Two electrons in an oblate quantum dot

Two electrons in a trap with frequencies 1, 1 and 1.2 have the relative Hamiltonian H = p² + ¼[x² + y² + 1.44z²] + λ/r on ℝ³, in oscillator units, with λ = 6. E₁ ≤ E₂ ≤ … are its singlet levels that are even in z, with angular momentum 2 about that axis.

Bounds, including ρ, are rounded outwards (lower ones down, upper ones up). Gaps come from the printed numbers.

At λ = 0, the levels 1.2(i + ½) + (j + 1), with i even and j = 2, 4, …, begin with 3.6 at (0, 2), 5.6 at (0, 4), 6 at (2, 2), 7.6 at (0, 6), 8 at (2, 4) and 8.4 at (4, 2). The tangent 6/r ≥ 9/3.01 − 3r²/3.01³ takes 0.4400 off each squared trap frequency, leaving modes 1.0000 and 0.7483. So E₁ ≥ 5.734 from 2.9900 + 0.5 × 1.0000 + 3 × 0.7483 and E₂ ≥ 7.231 from 2.9900 + 0.5 × 1.0000 + 5 × 0.7483.

Trial functions are rᵏ Y(l, m = 2) exp(−0.275r²), with θ the angle from the z axis and |l| ≤ k ≤ D. H sends rᵏ to [l(l + 1) − k(k + 1)]rᵏ⁻² + λrᵏ⁻¹ + (1.1k + 1.65)rᵏ + (−0.0525 + 0.11 cos²θ)rᵏ⁺², and between l = 2, 4 and 6, cos²θ has diagonal 1/7, 31/77, 5/11 and couplings √(4/147) and √(224/4719).

Levels rise with λ, and if Eₙ₊₁ ≥ ρ, a state with mean η < ρ and variance σ² proves Eₙ ≥ η − σ²/(ρ − η). So start from E₆ ≥ 8.4, and raise λ while the Ritz value of E₅ (D = 28) stays under that.
λ | Ritz values just below η | η − σ²/(ρ − η) | from here on
1.1 | 4.06, 6.02, 6.38, 7.99 | 8.3425 − (8.6×10⁻²⁵)/(8.4 − 8.3425) | E₅ ≥ 8.342
2 | 4.43, 6.36, 6.69 | 8.3017 − (3.7×10⁻²⁵)/(8.342 − 8.3017) | E₄ ≥ 8.301

At λ = 6, take ρ = 8.301. On the lowest three Ritz vectors, each negative eigenvalue μ of H − ρ against (H − ρ)² gives one of Lehmann's lower bounds ρ + 1/μ, from E₃ down. E₁'s gap is relative to its Coulomb shift 2.35.
D | functions | E₃ | E₂ | E₁ | σ² for E₁ | gap | time
4 | 4 | [6.81, 8.13] | [5.95, 7.95] | [4.85, 5.96] | 0.019 | 47% | 7 ms
6 | 9 | [7.983, 8.024] | [7.700, 7.744] | [5.953199, 5.953286] | 0.00020 | 0.0037% | 9 ms
8 | 16 | [8.02120, 8.02168] | [7.73808, 7.73874] | [5.95325586, 5.95325641] | 1.3×10⁻⁶ | 2.3×10⁻⁵% | 10 ms
12 | 36 | [8.021657329, 8.021657356] | [7.738678558, 7.738678604] | [5.953256259, 5.953256260] | 3.2×10⁻¹¹ | 4.3×10⁻⁸% | 30 ms
For E₁ alone, ρ = 7.231 would have served too. E₁'s trial state has weights 0.9909, 0.0091 in l = 2, 4, and under 0.0001 in each other l.